Is there a gap in a qubit chain with the moves 001 ↔ 100, 010 ↔ 101 and 011 ↔ 110?

Each site of an infinite chain has the states |0⟩, |1⟩, and H = Σhᵢ, where hᵢ acts on 3 consecutive sites as P₁ + 3P₂ + 3P₃ + P₄, with orthogonal projectors on
P₁: 3|001⟩ + |100⟩
P₂: |010⟩ − 2|101⟩
P₃: |011⟩ + 2|110⟩
P₄: |111⟩
Bound Δ, the infimum of the positive spectrum over all finite defects and domain walls between zero-energy states.

All bounds are rounded outwards (lower ones down, upper ones up). The percentage width comes from the printed bounds, as does the percentage after “at least”, which is rounded down.

Up to period 3, the repeating pattern on which no term acts is 0.

Upper bounds. H maps a finite defect in such patterns only to other shapes and positions of it, and any positive level among these is at least Δ (z is the Bloch phase per step, tried at ±1). A search of hundreds of defects for low levels gave this example:
- …000 101001001 000… reaches more than 1000 shapes. Keeping 3, 10, 40, 200, 1000 of them, always adding the narrowest neighbour (widths up to 9, 9, 9, 10, 12), and minimizing ⟨H²⟩/⟨H⟩, which ignores zero modes, gives Δ ≤ 5.87, 0.614, 0.5902, 0.5896, 0.5895, the last at z = −1.

On 4 sites, h₁+h₂ splits the strings on which it acts into connected classes:
0001 0100 0111 1010 1101: [[9,3,0,0,0], [3,7,0,−12,0], [0,0,16,0,12], [0,−12,0,30,−12], [0,0,12,−12,48]]/10, characteristic polynomial 1250x⁵ − 13750x⁴ + 47675x³ − 61725x² + 27432x − 972, eigenvalues 0.0387, 0.959, 1.19, 3.08, …
0010 0101 1000 1011 1110: [[15,−12,3,0,0], [−12,30,0,−12,0], [3,0,1,0,0], [0,−12,0,30,12], [0,0,0,12,34]]/10, characteristic polynomial 1250x⁵ − 13750x⁴ + 50225x³ − 68775x² + 27837x − 27, eigenvalues 0.000972, 0.691, 1.84, 3.55, …
0011 0110 1001 1100: [[15,12,3,0], [12,30,0,12], [3,0,10,3], [0,12,3,25]]/10, characteristic polynomial 100x⁴ − 800x³ + 1969x² − 1746x + 441, eigenvalues 0.418, 1.17, 2.08, 4.33
1111: 2

On 5 sites, h₁+h₂+h₃ has these classes:
the 10 strings connected to 00001: eigenvalues 0.00988, 0.670, 0.999, 1.17, …
the 10 strings connected to 00010: eigenvalues 0.0711, 0.753, 1.11, 1.85, …
the 10 strings connected to 00011: eigenvalues 0.623, 0.854, 1.50, 1.83, …
11111: 3

A short certificate, checked exactly, is M = 0.05{h₁,h₂} + 0.15{h₂,h₃} + 0.4{h₃,h₄} + 0.4{h₄,h₅} + 0.35{h₁,h₃} + 0.3{h₂,h₄} + 0.35{h₃,h₅} + 0.5{h₁,h₄} + 0.5{h₂,h₅} + {h₁,h₅} + ΣᵢΣ_P aᵢ(P) g(P) Pᵢ ≥ 0, where h = Σg(P) P:
projector | g | a₁, a₂, a₃, a₄, a₅ | g − Σa
P₁ | 1 | 0.1, 0.15, 0.25, 0.03, 0.09 | 0.38
P₂ | 3 | 0.4, 0.4, 1, 0.65, 0.17 | 0.38
P₃ | 3 | 0.3, 0.85, 1.05, 0.6, −0.18 | 0.38
P₄ | 1 | 2.4, −1, 0.6, −0.9, −0.48 | 0.38
The anticommutators have total weight 1 at each distance up to 4, as in H², and farther terms commute and have products ≥ 0. So the translates of M add up to at most H² − 0.38H, and Δ ≥ 0.38.

Lower bounds. Let εₘ be the least nonzero level of m consecutive terms with open ends. Terms more than 2 apart commute, so their products are ≥ 0, and ‖h‖ ≤ 3. Squaring the block and adding its translates, as Knabe did, then gives Δ ≥ (mεₘ − 2² × 3)/(m − 2), which no length below makes positive. More flexibly, a semidefinite program makes Σᵢⱼhᵢhⱼ/(m − |i − j|) − γΣhᵢ/m + Y⊗1 − 1⊗Y ≥ 0 on the block, where Y acts on the excited states of m − 1 terms, within each class of strings that they connect. Over all translates Y cancels and only distant products are missing, so H² ≥ γH and Δ ≥ γ.
m | largest matrix | εₘ ≥ | in the class of | unknowns in Y | γ | seconds
3 | 10 | 0.00988 | 00001 | 41 | 0.100 | 0.03
4 | 21 | 0.0125 | 000010 | 166 | 0.429 | 0.04
5 | 42 | 0.0131 | 0000001 | 673 | 0.567 | 0.2
6 | 85 | 0.0132 | 00000010 | 2710 | 0.5832 | 4
7 | 170 | 0.0133 | 000000001 | – | not run | 0.03

What mattered at m = 5. Each version of that inequality is limited by a worst block state (uncertified), whose products at distance 0, 1, … add up to about the best γ, in units of its energy. With Y = 0 it has 21, 31, 35, 11, 2% of its energy on successive terms, whereas Y forces equal shares.
version | % of its energy in the leading parts of h | products by distance | γ
Y = 0 | P₂: 56, P₃: 27, P₁: 16, P₄: 1 | 2.649, −2.240, −1.457, 0.173, 0.011 | none
no products beyond distance 2 | P₁: 81, P₂: 14, P₃: 5, the rest: <1 | 1.386, −0.104, −0.944 | 0.338
full | P₁: 80, P₂: 16, P₃: 4, the rest: <1 | 1.401, −0.101, −0.870, 0.102, 0.036 | 0.567

So 0.5832 ≤ Δ ≤ 0.5895, a width of 1.1% of the upper bound. The level ε₇ ≤ 0.0134, with 26, 30, 31, 10, 2, 1, <1% of its energy on successive terms, lies at least 97% below Δ: the ends put it inside the bulk gap.